Grand potential of free fermions on a three-dimensional net with coordination 7 at T = 1

The infinite net has sites A and B in each cell (r₁,r₂,r₃). The bonds are A–A(0,0,1), A–B, A–B(−1,0,0), A–B(0,−1,0), A–B(0,0,−1), A–B(−1,−1,−1), B–B(0,0,1) and their translates, where a bare letter means cell 0. Spinless fermions hop with the one-particle matrix h, whose elements are −1 on every bond, with site energies 1 on A and −1 on B measured from the chemical potential. With Boltzmann's constant 1, bound W = −T ln 2 − Ω, where Ω is the grand potential per site.

Bounds are rounded outwards (lower ones down, upper ones up), and the gaps between them come from the printed numbers.

Over h's eigenvalues ε, Ω = ⟨ε⟩/2 − T⟨ln 2cosh(ε/2T)⟩. So W is the mean of g(x) = ln cosh((1/2)√x) over the spectrum of x = h². As a sum of T ln(1 + x/ν²) over Matsubara frequencies ν, g has derivatives of alternating sign. The largest absolute row sum of h is 8, so x ≤ 64.

Summing the squares in a row of hᵏ gives the diagonal of h²ᵏ.
At A, h²: 8×1² = 8; h⁴: 8² + 10×2² + 22×1² = 126; h⁶: 2×20² + 5×16² + 2×6² + 7×5² + 4×4² + 23×3² + 30×2² + 20×1² = 2738.
At B, h²: 8×1² = 8; h⁴: 8² + 2×3² + 10×2² + 20×1² = 142; h⁶: 2×22² + 18² + 5×16² + 4×7² + 3×6² + 3×5² + 16×4² + 23×3² + 18×2² + 20×1² = 3506.

For k = 0, 1, …, the moments mₖ = ⟨xᵏ⟩ begin 1, 8, 134, 3122, 91322, 3098568, 115315214, 4549800438. The means of (64 − x)xᵏ begin 56, 378, 5454, 108486, 2746040, 82993138.

A Gauss, Radau or Lobatto rule replaces the spectrum by a few weighted nodes with the same moments up to order K, fixing none, one or both ends of x's range as nodes. The others are the roots of a polynomial that is orthogonal under the weight which vanishes at those ends. The rule integrates a Hermite interpolant of g, whose remainder has one sign, so rules with a node at 0 give lower bounds and the others upper bounds.
K = 1: Lobatto gives (7/8) g(0) + (1/8) g(64), so W ≥ 0.413.
   Gauss gives g(8), so W ≤ 0.779.
K = 2: Radau gives (35/67) g(0) + (32/67) g(67/4), so W ≥ 0.654.
   Radau gives (224/229) g(27/4) + (5/229) g(64) ≈ 0.6629 + 0.0722, so W ≤ 0.736.
K = 3: Lobatto gives 0.46566 g(0) + 0.52849 g(101/7) + (65/11104) g(64) ≈ 0 + 0.649 + 0.019, so W ≥ 0.668.
   Gauss, from the roots of 7x² − 205x + 702, gives 0.8109 g(3.960) + 0.1891 g(25.33) ≈ 0.349 + 0.346, so W ≤ 0.695.
K = 4: Radau, from the roots of 65x² − 2891x + 23058, gives (160/427) g(0) + 0.562370 g(10.4143) + 0.062923 g(34.063) ≈ 0 + 0.53949 + 0.14019, so W ≥ 0.6796.
   Radau, from the roots of 1505x² − 37163x + 104274, gives 0.74351 g(3.2278) + 0.25427 g(21.465) + 0.0022209 g(64) ≈ 0.26663 + 0.41524 + 0.00734, so W ≤ 0.6893.
K = 5: Lobatto, from the roots of 104274x² − 4132597x + 29700833, gives 0.35239 g(0) + 0.55775 g(9.431) + 0.089098 g(30.20) + 0.00076224 g(64) ≈ 0 + 0.4951 + 0.1834 + 0.0025, so W ≥ 0.6810.
   Gauss, from the roots of 233280x³ − 12901525x² + 156727591x − 253316538, gives 0.58665 g(1.9046) + 0.380495 g(14.7519) + 0.03285 g(38.65) ≈ 0.1298 + 0.4751 + 0.0794, so W ≤ 0.6843.

Gaps are relative to the last row's midpoint, W ≈ 0.683, and some odd K are skipped.
K | W ≥ | W ≤ | gap/W
6 | 0.6824 | 0.6837 | 0.19%
7 | 0.68267 | 0.68312 | 0.066%
8 | 0.68287 | 0.68305 | 0.026%
10 | 0.682930 | 0.682956 | 0.0038%
12 | 0.6829385 | 0.6829425 | 0.00059%
14 | 0.68293989 | 0.68294050 | 8.9×10⁻⁵%
These rules and 14 exact moments took 0.2 s. The high-temperature series begins 1 − 67/96 + 1561/1440 − 110891/46080 ≈ −1.020, with growing terms from the second on. Over a range of T, K = 8 gives:
T | W ≥ | W ≤
4 | 0.240027 | 0.240028
2 | 0.435213 | 0.435214
1 | 0.68287 | 0.68305
1/2 | 0.8934 | 0.8989
1/4 | 1.019 | 1.046

The derivatives of ½√x tanh(√x/2T) and of √x alternate too. At K = 14, the first gives the energy −1.0362378 ≤ ⟨H − μN⟩ ≤ −1.0362300 per site, hence for the entropy s = (⟨H − μN⟩ − Ω)/T, 0.3398492 ≤ s ≤ 0.3398577. The second gives −1.201 ≤ Ω ≤ −1.172 at T = 0.